Coupled CH₃ and CD₃ tops in methyl propionate

In methyl propionate (SMILES CCC(=O)OC), with the dihedrals O(terminal)–C–C–C near 0° and O–C–O–C near 0°, top 1 is a CH₃ on C and top 2 a CD₃ on O. Let φᵢ be top i's angle from the potential's minimum, right-handed about the bond that points out to it. With pᵢ = −i∂/∂φᵢ, yᵢ = 1 − cos 3φᵢ and sᵢ = sin 3φᵢ, the model on the torus is, in cm⁻¹,

H = 5.54p₁² + 2.89p₂² − 0.49p₁p₂ + 440y₁ + 215y₂ + 2y₁y₂ + s₁s₂.

The potential was fitted to MP2/def2-TZVP energies of relaxed structures (rms error 10 cm⁻¹), and the kinetic terms come from the moments of inertia; the rounded numbers define H. Each pᵢ is conserved modulo 3. Let E(σ₁,σ₂) be the lowest level with pᵢ ≡ σᵢ, and bound E(0,0), E(1,0), E(0,1), E(1,1) and E(1,−1) well enough to order them. All claims are about this model, not about experiment.

Bounds, including derived ones and the separated tops' levels, are rounded outwards (lower ones down, upper ones up), unless marked ≈. The percentage comes from the printed numbers.

First separate the tops, using −0.49p₁p₂ ≥ −0.245(p₁² + p₂²), 2y₁y₂ ≥ 0 and s₁s₂ ≥ −0.5(s₁² + s₂²). Then H ≥ h₁ + h₂, with h₁ = 5.295p₁² + 440y₁ − 0.5s₁² and h₂ = 2.645p₂² + 215y₂ − 0.5s₂². Plane waves with a bounded tail give their two lowest levels from below: h₁ has 99.22 and 291.106 for σ = 0, and 99.22 and 291.103 for σ = ±1; h₂ has 48.952 and 143.598 for σ = 0, and 48.952 and 143.596 for σ = ±1. The sum of the two tops' lowest levels bounds a sector's lowest level. The smaller sum with one top excited, β, bounds its next level.

sector | separable bound | β
(0,0) | 148.172 | 242.818
(1,0) | 148.172 | 242.818
(0,1) | 148.172 | 242.816
(1,1) | 148.172 | 242.816
(1,−1) | 148.172 | 242.816

Against the upper bound E(0,0) ≤ 152.673990 found below, this is 4.50 too low (2.9% of E(0,0), in 400 ms), whereas the product state closest to the last Ritz vector below gives E(0,0) ≤ 152.742, 0.068 higher. Switching on one coupling at a time (uncertified), −0.49p₁p₂ moves the level by −0.062 and leaves a slack of 4.3; 2y₁y₂ moves the level by 0.029 and leaves a slack of 0.031; s₁s₂ moves the level by −0.00013 and leaves a slack of 0.20.

In waves with pᵢ = σᵢ + 3kᵢ, the diagonal is the kinetic energy plus 657, and the elements for a step in (p₁, p₂) are −221 for ±(3, 0), −108.5 for ±(0, 3), 0.25 for ±(3, 3) and 0.75 for ±(3, −3). Keep |kᵢ| ≤ M. The Ritz vector's mean and variance, evaluated exactly, go into Temple's inequality with β. In the table it first beats the separable bound at M = 4, where it is 152.6891 − 19.848/(242.818 − 152.6891) ≈ 152.469 for E(0,0). Differences between sectors are taken before the levels' bounds are rounded.

M | E(0,0) | E(1,0) − E(0,0) | E(0,1) − E(0,0) | E(1,1) − E(1,−1) | time
1 | [−1689, 229] | [−2680, 1921] | [−2240, 1919] | [−3254, 3465] | 10 ms
2 | [100, 162] | [−68, 63] | [−63, 63] | [−71, 71] | 20 ms
3 | [147.9, 153.3] | [−7, 6] | [−6, 6] | [−8, 8] | 30 ms
4 | [152.46, 152.69] | [−0.35, 0.24] | [−0.25, 0.23] | [−0.38, 0.38] | 50 ms
5 | [152.6697, 152.6743] | [−0.009, 0.005] | [−0.0051, 0.0046] | [−0.010, 0.010] | 90 ms
6 | [152.673942, 152.673992] | [−0.00002, 0.00015] | [0.00002, 0.00013] | [−0.00013, 0.00013] | 100 ms
7 | [152.673988, 152.673990] | [9.47×10⁻⁵, 9.59×10⁻⁵] | [7.992×10⁻⁵, 8.061×10⁻⁵] | [−9×10⁻⁷, 9×10⁻⁷] | 100 ms
8 | [152.673989, 152.673990] | [9.5545×10⁻⁵, 9.5551×10⁻⁵] | [8.0295×10⁻⁵, 8.0299×10⁻⁵] | [−4.3×10⁻⁹, 3.9×10⁻⁹] | 200 ms
9 | [152.673989, 152.673990] | [9.5549×10⁻⁵, 9.5550×10⁻⁵] | [8.0297×10⁻⁵, 8.0298×10⁻⁵] | [−1.93×10⁻¹⁰, −1.69×10⁻¹⁰] | 300 ms
10 | [152.673989, 152.673990] | [9.5549×10⁻⁵, 9.5550×10⁻⁵] | [8.0297×10⁻⁵, 8.0298×10⁻⁵] | [−1.8117×10⁻¹⁰, −1.8112×10⁻¹⁰] | 300 ms

The sign of E(1,0) − E(0,0) is fixed at M = 7, the sign of E(0,1) − E(0,0) is fixed at M = 6 and the sign of E(1,1) − E(1,−1) is fixed at M = 9. The last row's bounds also put E(1,0) − E(0,1) in [1.5252×10⁻⁵, 1.5253×10⁻⁵] and E(1,1) − E(1,0) in [8.0297×10⁻⁵, 8.0298×10⁻⁵], so the order in methyl propionate is E(0,0) < E(0,1) < E(1,0) < E(1,1) < E(1,−1). The splitting E(1,0) − E(0,0) is 2.8644 to 2.8646 MHz. For independent tops the splittings would add; here the mean of E(1,±1) departs from that by an amount in [−7.17×10⁻¹¹, −7.15×10⁻¹¹]. Alone, and uncertified, −0.49p₁p₂ would make E(1,1) − E(1,−1) equal to −1.9×10⁻¹⁰, and s₁s₂ to −8.2×10⁻¹⁸.

Gaps and ratios use the printed bounds unless stated. Intermediate decimals and uncertified values are each rounded from full precision. The conclusions use the row M = 10.